Ground-state energy in 16 dimensions of jellium with the Coulomb repulsion 1/r

Identical classical particles lie in 16 dimensions at mean density 1, with the pair energy v(r) = 1/r. A uniform neutralizing background removes the k = 0 Fourier component. Bound e₀, the infimum of the energy per particle e over all periodic configurations, with any cell and any number of particles in it.

Bounds are rounded outwards (lower ones down, upper ones up). Gaps come from the printed bounds, and shares of the slack are rounded so that they add up.

The potential is a mixture of Gaussians, v = ∫ exp(−τr²) dμ with dμ = τ^(−1/2) dτ/√π. Each is positive and has a positive transform, so it contributes at least the larger of 0 and [(π/τ)⁸ − 1]/2, before the background is subtracted. So split v at τ = π into the narrow part s = erfc(√π r)/r and the wide part w, with ŵ(k) = ∫₀^π (π/τ)⁸ exp(−π²k²/τ) dμ. Poisson summation gives
e = b + ½ Σ n s(r) + ½ Σ m ŵ(k),
where n is the mean number of partners at distance r, m ≥ 0 is the Bragg intensity at |k| > 0 (1 for each reciprocal vector of a lattice), and transforms use exp(−2πik·x). Both sums are nonnegative, as in Onsager's argument, so e₀ ≥ b = [−ŝ(0) − w(0)]/2 = (−2/15 − 2)/2 = −16/15.

Crystals, with both sums taken over all shells and their tails bounded:
crystal | first two r (n) | ½ Σ n s | first two k (m) | ½ Σ m ŵ | e, at most
Barnes–Wall | 1.682 (4320), 2.06 (61440) | 0.0359 | 1.682 (4320), 2.06 (61440) | 0.0923 | −0.9384
D₁₆⁺ | 1.414 (480), 2 (61920) | 0.0751 | 1.414 (480), 2 (61920) | 0.3108 | −0.6807
D₁₆* | 1.044 (32), 1.477 (480) | 0.1816 | 1.354 (480), 1.915 (29152) | 0.6598 | −0.2252
D₁₆ | 1.354 (480), 1.915 (29152) | 0.1343 | 1.044 (32), 1.477 (480) | 2.9642 | 2.0319
ℤ¹⁶ | 1 (32), 1.414 (480) | 0.2846 | 1 (32), 1.414 (480) | 5.7996 | 5.0176

The sums can't both be small. For any radial Schwartz function g, Σ n g(r) − Σ m ĝ(k) = ĝ(0) − g(0), so g ≤ s and ĝ ≥ −ŵ give Cohn and Kumar's bound e₀ ≥ b + [ĝ(0) − g(0)]/2. One shell, the same in r and k, satisfies this identity for every cubic in x = πr² times e⁻ˣ if x² − 15x + 45 = 0 and n = m = eˣ/((1/4)x − 1). The larger root is x = 10.85, so r = 1.8588 and n = 30199. A cubic can thus gain at most (30199/2)(1.708×10⁻⁶ + 3.702×10⁻⁶), which rounds up to 0.0817. With x = πr² and y = πk², the transform takes x, x², x³ times e⁻ˣ to 8 − y, 72 − 18y + y², 720 − 270y + 30y² − y³ times e⁻ʸ. So
g = (−0.149 − 0.00962x + 0.00817x² − 0.000488x³) e⁻ˣ has
ĝ = (0.01092 − 0.00568y − 0.00647y² + 0.000488y³) e⁻ʸ.
Interval arithmetic proves both inequalities for this pair, which gains 0.07996: e₀ ≥ −0.987.

Optimized polynomials, verified in the same way. Gaps are relative to the correlation energy, 0.9384, by which the upper bound undercuts the 0 of uncorrelated particles. The shells (uncertified) are the first with a weight over 0.001 in the relaxed optimum, the cheapest n, m ≥ 0 that obey Poisson's formula to that degree. No configuration need have them.
degree | r (n) | k (m) | lower bound | gap | seconds
3 | 1.859 (3.02×10⁴) | 1.859 (3.02×10⁴) | −0.9850 | 5.0% | 0.06
7 | 1.778 (1.29×10⁴), 2.38 (1.06×10⁶) | 1.778 (1.29×10⁴), 2.381 (1.06×10⁶) | −0.9638 | 2.7% | 0.1
11 | 1.753 (9825), 2.288 (4.75×10⁵) | 1.753 (9825), 2.288 (4.75×10⁵) | −0.9570 | 2.0% | 0.1
19 | 1.741 (8620), 2.243 (3.16×10⁵) | 1.741 (8620), 2.243 (3.16×10⁵) | −0.9540 | 1.7% | 0.2
31 | 1.739 (8438), 2.235 (292817) | 1.74 (8438), 2.235 (292818) | −0.9538 | 1.6% | 0.3
So −0.9538 ≤ e₀ ≤ −0.9384.

On the Barnes–Wall crystal, the slack n (s − g)/2 or m (ŵ + ĝ)/2 of the last g is shared as 12.4% at r = 1.682, 22.7% at r = 2.06, 6.7% at r = 2.378, 20.1% at k = 1.682, 27.5% at k = 2.06, 7.2% at k = 2.378 and 3.4% farther out.